A lower bound worked in full for CNS with S–N–C at 105°, (3e, 3o)

The model geometry is linear, with these bond lengths in Å: N–S 1.61; C–N 1.19. From there the angle S–N–C is set to 105°. H is the Coulomb Hamiltonian of 3 electrons in the 3 natural orbitals of a ²A′ CASSCF/def2-SVP solution, with 13 inner orbitals (11 a′, 2 a″) kept full.

Orbitals (Cs labels; main atomic weights):
1 (a″): π(C–N); N 2p 58%, C 2p 39%
2 (a′): S 3p
3 (a″): π*(C–N); C 2p 59%, N 2p 38%

With E_pq = Σ_σ a†_pσ a_qσ, and leaving out the constant energy of the nuclei and inner orbitals, H = Σ h_pq E_pq + ½ Σ (pq|rs)(E_pq E_rs − δ_qr E_ps). The integrals below, rounded to whole millihartrees (mEh), define this finite model, whose lower bounds say nothing about the continuum. Those not related to them by permutation symmetry are zero.
h₁₁ = −1338, h₂₂ = −1007, h₃₃ = −912, h₁₃ = 102
(11|11) = 534, (22|22) = 459, (33|33) = 566, (11|22) = 280, (11|33) = 532, (22|33) = 271
(12|12) = 4, (13|13) = 157, (23|23) = 4
(11|13) = −56, (12|23) = −2, (13|22) = −40, (13|33) = −25

Enclose its lowest doublet energy E by a trial state and a certificate short enough to check.

Energy bounds are rounded outwards (lower ones down, upper ones up), and floors on eigenvalues and the certificate's constant are rounded down. Gaps come from the printed energies.

The determinant Φ with occupations |210⟩ has E₀ = 2h₁₁ + h₂₂ + (11|11) + 2(11|22) − (12|12) = −2593. These orthogonal functions have its spin:
E₃₁²Φ/2, with coupling to Φ (13|13) = 157, lies −2h₁₁ + 2h₃₃ − (11|11) + (33|33) − 2(11|22) + 2(22|33) + (12|12) − (23|23) = 866 above it
On Φ and these, H − E₀ has the lower triangle [0; 157, 866]. The coefficients 1, −0.18 give E ≤ −2593 − 28.4616/1.0324 ≤ −2620.56. Full CI, which is numerically exact, gives E ≤ −2620.612, so the correlation energy E₀ − E is 27.612 mEh.

On 3 electrons, H is a sum over pairs of K = (h + h′)/2 + v, where h and h′ act on the pair's two electrons and v is their repulsion. A doublet has on average 1.5 singlet and 1.5 triplet pairs. Each costs at least K's lowest eigenvalue for its spin (the D condition). The normalized pair 11 has 2×(−1338)/2 + 534 = −804.0, and 12 has (−1338 − 1007)/2 + 280 ± 4. Here are K's blocks, as rounded lower triangles, each with a floor on its eigenvalues that was proved by exact elimination.
Singlet 11, 13, 22, 33: [−804.0; −7.1, −436.0; 4.0, −2.8, −548.0; 157.0, 36.8, 4.0, −346.0] ≥ −853.5
Singlet 12, 23: [−888.5; 9.0, −684.5] ≥ −888.9
Triplet 12, 23: [−896.5; −13.0, −692.5] ≥ −897.4
Triplet 13: −750.0
So E ≥ −1.5×888.9 − 1.5×897.4 ≥ −2679.5, a gap of 213% of the correlation energy.

Holes give the Q condition. The full shell has the Fock elements F₁₁ = −1338 + 534 + 2×280 − 4 + 2×532 − 157 = 659, F₂₂ = −1007 + 459 + 2×280 − 4 + 2×271 − 4 = 546, F₃₃ = −912 + 566 + 2×532 − 157 + 2×271 − 4 = 1099 and F₁₃ = −57, and the energy tr(h + F) = −953. Its 3 holes have −F for h and the same repulsion, and form 1.5 singlet and 1.5 triplet pairs.
Singlet 11, 13, 22, 33: [−125.0; −38.9, −190.0; 4.0, −2.8, −87.0; 157.0, 4.9, 4.0, −533.0] ≥ −587.2
Singlet 12, 23: [−318.5; −13.5, −547.5] ≥ −548.3
Triplet 12, 23: [−326.5; 9.5, −555.5] ≥ −555.9
Triplet 13: −504.0
So E ≥ −953 − 1.5×587.2 − 1.5×555.9 ≥ −2667.7, a gap of 171%.

Subtracting squares first does better. Let γ_pq = ⟨E_pq⟩ and Γ_pq,rs = Σ_στ ⟨a†_pσ a†_qτ a_sτ a_rσ⟩ = Γ_qp,sr = Γ_rs,pq in a real state, so that ⟨H⟩ = Σ h_pq γ_pq + ½ Σ (pr|qs) Γ_pq,rs. ‖B‖² is ⟨B†B⟩ summed over any spin components, P†_pq = a†_p↑a†_q↓ + a†_q↑a†_p↓ (one term if p = q), and σ_pq = a†_p σ a_q with Pauli's matrices.
s₁ = ‖P†₁₁ + 0.18P†₃₃ − 0.14P†₁₃‖² = 1.0716 − 1.0196γ₁₁ − 0.052γ₃₃ + 0.3304γ₁₃ + 0.5Γ₁₁,₁₁ + 0.0196Γ₁₃,₁₃ + 0.0196Γ₁₃,₃₁ + 0.0162Γ₃₃,₃₃ − 0.28Γ₁₁,₁₃ + 0.18Γ₁₁,₃₃ − 0.0504Γ₁₃,₃₃
s₂ = ‖σ₁₃ − 0.18σ₃₁ + 0.01σ₂₂‖² = 0.0972γ₁₁ + 0.0003γ₂₂ + 3γ₃₃ − 2.0648Γ₁₃,₁₃ − 1.0324Γ₁₃,₃₁ − 0.0003Γ₂₂,₂₂ + 1.08Γ₁₁,₃₃ − 0.0328Γ₁₂,₂₃ − 0.0164Γ₁₂,₃₂

In ⟨H⟩ − 152s₁ − 86.6s₂, these coefficients change:
constant: −1.0716×152 ≥ −162.89
γ₁₁: −1338 + 1.0196×152 − 0.0972×86.6 ≈ −1191.44
γ₂₂: −1007 − 0.0003×86.6 ≈ −1007.03
γ₃₃: −912 + 0.052×152 − 3×86.6 ≈ −1163.9
γ₁₃: 204 − 0.3304×152 ≈ 153.78
Γ₁₁,₁₁: 267 − 0.5×152 = 191
Γ₁₃,₁₃: 532 − 0.0196×152 + 2.0648×86.6 ≈ 707.83
Γ₁₃,₃₁: 157 − 0.0196×152 + 1.0324×86.6 ≈ 243.43
Γ₂₂,₂₂: 229.5 + 0.0003×86.6 ≈ 229.53
Γ₃₃,₃₃: 283 − 0.0162×152 ≈ 280.54
Γ₁₁,₁₃: −112 + 0.28×152 = −69.44
Γ₁₁,₃₃: 157 − 0.18×152 − 1.08×86.6 ≈ 36.11
Γ₁₂,₂₃: −4 + 0.0328×86.6 ≈ −1.16
Γ₁₂,₃₂: −80 + 0.0164×86.6 ≈ −78.58
Γ₁₃,₃₃: −50 + 0.0504×152 ≈ −42.34
Sharing each, unrounded, among its equal moments gives new integrals, and a new K.
Singlet 11, 13, 22, 33: [−809.44; 5.27, −226.41; 4.00, −2.83, −547.97; 36.11, 24.43, 4.00, −602.82] ≥ −815.62
Singlet 12, 23: [−815.23; −1.42, −810.46] ≥ −815.63
Triplet 12, 23: [−823.23; 0.27, −818.46] ≥ −823.25
Triplet 13: at least −713.27
So E ≥ −162.89 − 1.5×815.63 − 1.5×823.25 = −2621.21, a gap of 2.2%, and with the short trial state −2621.21 ≤ E ≤ −2620.56.

What each square buys, with the weights optimized afresh each time:
square | E ≥ with those up to it | E ≥ with all but it
s₁ | −2636.2 | −2679.4
s₂ | −2621.2 | −2636.2

A semidefinite program over all squares of aa, a†a† and a†a (DQG) certifies −2620.617 (a gap of 0.018%, in 0.01 s). Adding T1 and T2′, the sums of two squares of cubic operators whose three-electron terms cancel, gives −2620.613 (exact but for rounding).